Forces and potentials from energy bounds for ¹Σg⁺, ³Σu⁺ and ¹Σu⁺ in Be₂⁶⁺ at R = 0.8 bohr

Two electrons move in the continuum around fixed nuclei: Be(1) and Be(2) are a distance R apart, where R = 0.8. In atomic units Ĥ = h₁ + h₂ + 1/r₁₂, with h = −∇²/2 − 4/r_Be(1) − 4/r_Be(2). Energies omit the nuclear repulsion, 16/0.8 = 20. The point group is D∞h, of whose rotations about the z axis only multiples of 45° are used to sort the states. In each of the sectors ¹Σg⁺ (totally symmetric), ³Σu⁺ (transforming like z) and ¹Σu⁺, the levels are E₀ ≤ E₁ ≤ …, with each multiplet counted once. What does an enclosure of E₀ prove about the exact state?

Bounds are rounded outwards (lower ones and ρ down, upper ones up), and the factor 2λ + 2c − s is rounded up. Relative widths come from the printed numbers.

Certified lower bounds on the levels of h include −14.134 (1σg), −11.237 (1σu), −4.994 (2σg) and −4.029 (2σu). Their sums bound the levels of Ĥ, as the repulsion is positive. Bazley's projection, 1/r₁₂ ≥ (Q r₁₂ Q)⁻¹ with Q spanned by the pairs of 20 orbitals, restores part of it:

sector | some low configurations without repulsion | Bazley's E₀ ≥ | Bazley's E₁ ≥
¹Σg⁺ | (1σg)² −28.268, (1σu)² −22.474, 1σg 2σg −19.128 | −26.453 | −20.743
³Σu⁺ | 1σg 1σu −25.371, 1σg 2σu −18.163, 1σu 2σg −16.231 | −24.169 | −17.423
¹Σu⁺ | 1σg 1σu −25.371, 1σg 2σu −18.163, 1σu 2σg −16.231 | −23.106 | −17.373

A normalized ψ of K correlated Gaussians has λ = ⟨Ĥ⟩ and r = (Ĥ − λ)ψ. Even with half its kinetic energy, h is certified to stay above −23. So with T the electrons' kinetic energy and any s > 0, Ĥ + c ≥ (T + s)/2 for c = 46 + s/2. Given ρ ≤ E₁ and μ ≥ ⟨r|(Ĥ + c)⁻¹|r⟩, the weighted Temple inequality bounds λ − E₀ by ε = μ(ρ + c)/(ρ − λ). Where Bazley's bound on E₀ is closer, ε is the distance to that. The part χ of ψ orthogonal to the exact state lies above ρ and has ⟨χ|Ĥ − E₀|χ⟩ ≤ ε, so ‖χ‖² ≤ b = ε/(ρ − λ) and ⟨χ|T|χ⟩ ≤ τ = 2ε + (2λ + 2c − s)b. By hydrogen's inequality ⟨χ|1/r|χ⟩ ≤ ‖χ‖‖∇χ‖, its 1/r₁₂ is at most √(bτ), and its Σ1/r over both electrons twice that. For an operator A ≥ 0, √⟨A⟩ obeys the triangle inequality, so the exact mean lies between the two values (√⟨ψ|A|ψ⟩ ± √⟨χ|A|χ⟩)², once the larger is divided by 1 − b. Each step is rounded outwards, with μ covering the rounding of λ, and each ± has one more unit in its last digit for the rounding of the root before it.

¹Σg⁺ has ρ = −20.743, s = 10 and c = 51. Some smaller bases give:

K | λ | μ | ε | b | τ | √(T in ψ) ± √τ | exact T
16 | −26.3387 | 0.0111 | 0.0601 | 0.0108 | 0.545 | 3.766 ± 0.740 | [9, 21]
32 | −26.34266 | 0.000972 | 0.00526 | 0.000940 | 0.0475 | 3.767 ± 0.219 | [12.5, 16.0]
64 | −26.343014 | 5.75×10⁻⁵ | 0.000311 | 5.56×10⁻⁵ | 0.00281 | 3.7669 ± 0.0532 | [13.79, 14.60]

At K = 128 (17 s), λ = −26.3430330 and μ = 5.33×10⁻⁶. Rounding up, ε = 0.0000288, b = 0.0000288/5.6000330 = 5.15×10⁻⁶, τ = 2·0.0000288 + 39.32·5.15×10⁻⁶ = 0.000261 and √(bτ) = 3.67×10⁻⁵.

A | mean in ψ | its root ± √(bound in χ) | exact mean | relative width
T | 14.18929 | 3.7669 ± 0.0163 | [14.06, 14.32] | 1.8%
1/r₁₂ | 1.794209 | 1.33948 ± 0.00607 | [1.777, 1.811] | 1.9%
Σ1/r_Be(1) | 5.290817 | 2.30018 ± 0.00858 | [5.251, 5.331] | 1.5%

³Σu⁺ has ρ = −17.423, s = 10 and c = 51. Some smaller bases give:

K | λ | μ | ε | b | τ | √(T in ψ) ± √τ | exact T
16 | −24.1436 | 0.00513 | 0.0254 | 0.00378 | 0.217 | 4.280 ± 0.467 | [14.5, 22.7]
32 | −24.14554 | 0.000514 | 0.00257 | 0.000383 | 0.0219 | 4.280 ± 0.149 | [17.0, 19.7]
64 | −24.145735 | 2.83×10⁻⁵ | 0.000142 | 2.12×10⁻⁵ | 0.00122 | 4.2796 ± 0.0351 | [18.01, 18.62]

At K = 128 (16 s), λ = −24.1457442 and μ = 3.34×10⁻⁶. Rounding up, ε = 0.0000167, b = 0.0000167/6.7227442 = 2.49×10⁻⁶, τ = 2·0.0000167 + 43.71·2.49×10⁻⁶ = 0.000143 and √(bτ) = 1.89×10⁻⁵.

A | mean in ψ | its root ± √(bound in χ) | exact mean | relative width
T | 18.31503 | 4.2796 ± 0.0121 | [18.21, 18.42] | 1.1%
1/r₁₂ | 1.205941 | 1.09815 ± 0.00436 | [1.196, 1.216] | 1.7%
Σ1/r_Be(1) | 5.458340 | 2.33631 ± 0.00616 | [5.429, 5.488] | 1.1%

¹Σu⁺ has ρ = −17.373, s = 10 and c = 51. Some smaller bases give:

K | λ | μ | ε | b | τ | √(T in ψ) ± √τ | exact T
16 | −22.8558 | 0.0114 | 0.0700 | 0.0128 | 0.733 | 4.068 ± 0.858 | [10, 25]
32 | −22.86037 | 0.00111 | 0.00681 | 0.00125 | 0.0715 | 4.068 ± 0.269 | [14.4, 18.9]
64 | −22.860790 | 6.40×10⁻⁵ | 0.000393 | 7.17×10⁻⁵ | 0.00411 | 4.0684 ± 0.0643 | [16.0, 17.1]

At K = 128 (18 s), λ = −22.8608121 and μ = 5.26×10⁻⁶. Rounding up, ε = 0.0000323, b = 0.0000323/5.4878121 = 5.89×10⁻⁶, τ = 2·0.0000323 + 46.28·5.89×10⁻⁶ = 0.000338 and √(bτ) = 4.47×10⁻⁵.

A | mean in ψ | its root ± √(bound in χ) | exact mean | relative width
T | 16.55156 | 4.0684 ± 0.0185 | [16.40, 16.71] | 1.9%
1/r₁₂ | 2.367496 | 1.53867 ± 0.00670 | [2.346, 2.389] | 1.8%
Σ1/r_Be(1) | 5.222483 | 2.28528 ± 0.00947 | [5.179, 5.266] | 1.7%

The total energy E is E₀ ∈ [λ − ε, λ] plus the centres' own 20. The virial theorem gives the force on a uniform stretch, −R dE/dR = E + ⟨T⟩:

state | E | E + ⟨T⟩ | dE/dR | the frame tends to
¹Σg⁺ | [−6.3431, −6.3430] | [7.7169, 7.9770] | [−9.98, −9.64] | expand
³Σu⁺ | [−4.1458, −4.1457] | [14.0642, 14.2743] | [−17.85, −17.58] | expand
¹Σu⁺ | [−2.8609, −2.8608] | [13.5391, 13.8492] | [−17.32, −16.92] | expand

The exact means are ordered (with overlapping ones in braces) as follows.
T: ¹Σg⁺ < ¹Σu⁺ < ³Σu⁺
1/r₁₂: ³Σu⁺ < ¹Σg⁺ < ¹Σu⁺
Σ1/r_Be(1): {¹Σu⁺, ¹Σg⁺} < ³Σu⁺